A particle in a floor plan of eleven rectangles

A B C ·
D E F G
H I J K

The columns are 2, 4, 3 and 1 wide, and the rows, from the top, 1, 1 and 1 high. Bound the lowest eigenvalue λ of the continuum −∇² in the lettered region, with ψ = 0 on its walls. How much does λ rise when one rectangle is removed?

Bounds, including those on each rise, are rounded outwards (lower ones down, upper ones up). Gaps and rises come from the printed bounds.

Enlarging the region lowers λ, so the enclosing 10×3 box gives λ ≥ π²(1/100 + 1/9) ≥ 1.195. Rounding it into a disc of the same area 29 also lowers it (Faber–Krahn), so λ ≥ 2.4048²π/29 ≥ 0.6264. Along a wall-to-wall chord of length ℓ, the kinetic energy is at least π²/ℓ² per unit probability. Summed over the axis-parallel chords through a point, 1/ℓ² is 1/100 + 1/9 = 109/900 in D, E, F, H, I and J; 1/81 + 1/9 = 10/81 in A, B and C; 1/100 + 1/4 = 13/50 in G and K. So λ ≥ 109π²/900 ≥ 1.195.

The inscribed 9×3 rectangle ABCDEFHIJ gives λ ≤ 10π²/81 ≤ 1.219.

Hersch's method gives each shared edge its own number p, and adds p∫ψ² over that edge to the energy on one side and −p∫ψ² on the other, which changes nothing in total. Each rectangle then separates into intervals with these Robin coefficients at their ends (∞ at walls), and λ is at least the lowest rectangle's level. The table gives each interval's two coefficients and its ground state, with rounded constants and coordinates measured within the rectangle, and adds up the exact levels, each rounded down.

rectangle | x ends: ground state | y ends: ground state | level ≥
A | (∞, −0.415): sin(0.351x) | (−0.61, ∞): sin(1.04(1−y)) | 0.1232 + 1.0827 = 1.2059
B | (0.415, 0.117): cos(0.318x − 0.92) | (−0.601, ∞): sin(1.05(1−y)) | 0.1008 + 1.1058 = 1.2066
C | (−0.117, ∞): sin(0.436(3−x)) | (−0.636, ∞): sin(1.01(1−y)) | 0.1903 + 1.0158 = 1.2061
D | (∞, −0.427): sin(0.326x) | (0.603, 0.61): cos(1.05y − 0.52) | 0.1063 + 1.0997 = 1.2060
E | (0.427, 0.15): cos(0.333x − 0.91) | (0.606, 0.601): cos(1.05y − 0.52) | 0.1108 + 1.0948 = 1.2056
F | (−0.15, 1.621): sin(0.311(3−x) + 0.19) | (0.589, 0.636): cos(1.05y − 0.51) | 0.0964 + 1.1092 = 1.2056
G | (−1.621, ∞): sinh(1.45(1−x)) | (0.466, ∞): sin(1.82(1−y)) | −2.1107 + 3.3170 = 1.2063
H | (∞, −0.428): sin(0.324x) | (∞, −0.603): sin(1.05y) | 0.1049 + 1.1007 = 1.2056
I | (0.428, 0.157): cos(0.336x − 0.91) | (∞, −0.606): sin(1.05y) | 0.1127 + 1.0930 = 1.2057
J | (−0.157, 1.077): sin(0.265(3−x) + 0.24) | (∞, −0.589): sin(1.07y) | 0.0701 + 1.1363 = 1.2064
K | (−1.077, ∞): sinh(0.484(1−x)) | (∞, −0.466): sin(1.20y) | −0.2346 + 1.4412 = 1.2066

Hence λ ≥ 1.2056, set by E, F and H. Subdividing tightens this. Each row below uses the optimal p on its grid for the lower bound, and Rayleigh–Ritz with piecewise biquadratic functions for the upper one. Graded parts grow as 1:3:5:… from both ends.

parts per side | numbers p | functions | lower | upper | gap/upper | time
1 | 15 | 31 | 1.2059 | 1.2122 | 0.52% | 6 ms
2 equal | 74 | 149 | 1.2071 | 1.2098 | 0.22% | 20 ms
4 equal | 324 | 649 | 1.2081 | 1.2094 | 0.11% | 30 ms
8 equal | 1352 | 2705 | 1.20864 | 1.20924 | 0.050% | 0.1 s
8 graded | 1352 | 2705 | 1.20891 | 1.20918 | 0.022% | 0.1 s
16 graded | 5520 | 11041 | 1.209082 | 1.209160 | 0.0065% | 0.7 s

The certificate's 1.2056 closes 75% of the gap between the chords' 1.195 and the upper bound 1.209160.

Removing a rectangle can only raise λ. The same method encloses the new level, here for six of the rectangles, favouring the well-occupied ones, beside the (uncertified) probability that each held before. Rises are measured from [1.209082, 1.209160].

removed | probability | lower | upper | rise
B | 14% | 1.747 | 1.753 | 44% to 45%
D | 3.6% | 1.275 | 1.276 | 5.4% to 5.6%
E | 43% | 1.915 | 1.920 | 58% to 59%
F | 14% | 1.365 | 1.366 | 12% to 13%
G | <0.1% | 1.217 | 1.218 | 0.64% to 0.74%
J | 4.7% | 1.334 | 1.336 | 10% to 11%